Lowest energy at 3 flux quanta per cell in a hexagonal lattice with plane group p6

A spinless charge in the infinite plane has H = (−i∇ − A)² + V, with

V = −0.05 C₁ − 0.05 C₂ − 0.05 C₃
C₁ = cos x + cos y + cos(x − y)
C₂ = cos(2x − y) + cos(x − 2y) + cos(x + y)
C₃ = cos(3x − 2y) + cos(2x + y) + cos(x − 3y)

The coordinates are the phases bᵢ·r of the cell's reciprocal basis, so ∇² = ∂x² + ∂x∂y + ∂y², with energies in units of ħ²b₁²/2m. Reciprocal vectors G = (h, j) have integer entries, and |G|² = h² + hj + j². Lengths are in units of 1/b₁. The field B = curl A is uniform, and B times the cell's area is 2π × 3. Bound the bottom E₀ of the spectrum.

Bounds are rounded outwards (lower ones down, upper ones up) unless marked ≈, and the factors exp(−X/2) and √(1 − exp(−X)) below are rounded up. Percentages come from the printed numbers.

The cell's area is 4π²/√0.75, so B ≈ 0.41349667, and without V the Landau levels are (2n + 1)B. Term by term, V ≥ v = −(0.05×3 + 0.05×3 + 0.05×3) = −0.45. Hence E₀ ≥ B + v ≥ −0.0366. By the diamagnetic inequality, E₀ is also at least its value with no field, which plane waves put above −0.0063. To mix the two, let K = (−i∇ − A)² ≥ B and write H = 0.8K + (0.2K + V). The bracket is at least the bottom of −0.2∇² + V, which plane waves put above −0.0518. So E₀ ≥ 0.8B − 0.0518 ≥ 0.2789, better than either.

Let P project on the lowest Landau level. It turns a wave exp(iG·r) into exp(−X/2) times a unitary, with X = |G|²/2B. These are the waves of V and V²:

wave | G² | sum of coefficients' sizes ≤ | X | exp(−X/2) ≤
C₁ | 1 | 3 | 1.21 | 0.547
C₂ | 3 | 3 | 3.628 | 0.164
C₃ | 7 | 3 | 8.46 | 0.015
C₄ = cos 2x + cos 2y + cos(2x − 2y) | 4 | 3 | 4.837 | 0.090
C₅ = cos(3x − y) + cos(2x − 3y) + cos(x + 2y) | 7 | 3 | 8.46 | 0.015
C₆ = cos 3x + cos 3y + cos(3x − 3y) | 9 | 3 | 10.9 | 0.005
C₇ = cos(4x − 2y) + cos(2x − 4y) + cos(2x + 2y) | 12 | 3 | 14.5 | 0.001
C₈ = cos(4x − y) + cos(3x − 4y) + cos(x + 3y) | 13 | 3 | 15.7 | 0.001
C₉ = cos(4x − 3y) + cos(3x + y) + cos(x − 4y) | 13 | 3 | 15.7 | 0.001
C₁₀ = cos 4x + cos 4y + cos(4x − 4y) | 16 | 3 | 19.3 | 0.001
C₁₁ = cos(5x − 3y) + cos(3x + 2y) + cos(2x − 5y) | 19 | 3 | 23.0 | 0.001
C₁₂ = cos(5x − y) + cos(4x − 5y) + cos(x + 4y) | 21 | 3 | 25.4 | 0.001
C₁₃ = cos(6x − 4y) + cos(4x + 2y) + cos(2x − 6y) | 28 | 3 | 33.9 | 0.001

So ‖PVP‖ ≤ 0.15×0.547 + 0.15×0.164 + 0.15×0.015 = 0.1089. Each wave leaks out of the level with amplitude √(1 − exp(−X)), so the squared coupling to higher levels is at most (0.15×0.838 + 0.15×0.987 + 0.15×1)² ≤ 0.1796. It's also at most ‖PV²P‖, and
V² = 0.01125 + 0.01 C₁ + 0.0075 C₂ + 0.005 C₃ + 0.01125 C₄ + 0.0075 C₅ + 0.005 C₆ + 0.00375 C₇ + 0.0025 C₈ + 0.0025 C₉ + 0.0025 C₁₀ + 0.0025 C₁₁ + 0.0025 C₁₂ + 0.00125 C₁₃
makes that at most 0.01125 + 0.03×0.547 + 0.0225×0.164 + 0.015×0.015 + 0.03375×0.09 + 0.0225×0.015 + 0.015×0.005 + 0.01125×0.001 + 0.0075×0.001 + 0.0075×0.001 + 0.0075×0.001 + 0.0075×0.001 + 0.0075×0.001 + 0.00375×0.001 ≤ 0.0351. The two blocks of H are at least B − 0.1089 ≥ 0.30459 and 3B + v ≥ 0.79049. The 2×2 matrix with that diagonal and squared coupling 0.0351 gives E₀ ≥ 0.2407, which is no improvement. From above, the level's Gaussian state damps each wave by exp(−X). Centred at (0, 0)π, where C₁ ≈ 3.00, C₂ ≈ 3.00 and C₃ ≈ 3.00, it gives E₀ ≤ 0.3648.

The unitaries for (1, 0) and (0, 1) commute up to exp(±2πi × 1/3), so they reduce to 3×3 clock and shift matrices, times phases exp(iθ₁) and exp(iθ₂). Now let P keep N levels. At each θ, Ritz's method gives an upper bound. Any E < (2N + 1)B + v is a lower one if no eigenvalue falls below it on subtracting [PV²P − (PVP)²]/[(2N + 1)B + v − E] (Schur). The best state's energy is stationary in θ, so a grid of half-spacing δ misses it by at most ½Σ|V(G)|(|h| + |j|)²δ² ≈ 1.95δ², an allowance that the lower bounds include.

N | (2N + 1)B + v | E₀ ≥ | E₀ ≤ | width/(B − E₀) | allowance for θ | time
1 | 0.79 | 0.3220 | 0.3593 | 59% | 0.00073 | 1.4 s
2 | 1.62 | 0.3428 | 0.3544 | 18% | 8.1×10⁻⁵ | 1.7 s
4 | 3.27 | 0.3486 | 0.3508 | 3.5% | 9.1×10⁻⁶ | 2.3 s
8 | 6.58 | 0.34968 | 0.35010 | 0.66% | 9.1×10⁻⁶ | 3.6 s
20 | 16.50 | 0.3497870 | 0.3497963 | 0.015% | 9.1×10⁻⁶ | 11 s

So 0.3497870 ≤ E₀ ≤ 0.3497963, and the lattice lowers the energy by between 0.0637003 and 0.0637097. The lowest level's upper bound alone finds 85% of the proved 0.0637003. At other fields:

flux quanta | B | E₀ | B − E₀
0 | 0 | [−0.0063, −0.0062] | [0.0062, 0.0063]
2 | 0.27566 | [0.2343, 0.2360] | [0.0396, 0.0414]
3 | 0.41349667 | [0.3497870, 0.3497963] | [0.0637003, 0.0637097]
6 | 0.82699 | [0.7082, 0.7085] | [0.1184, 0.1188]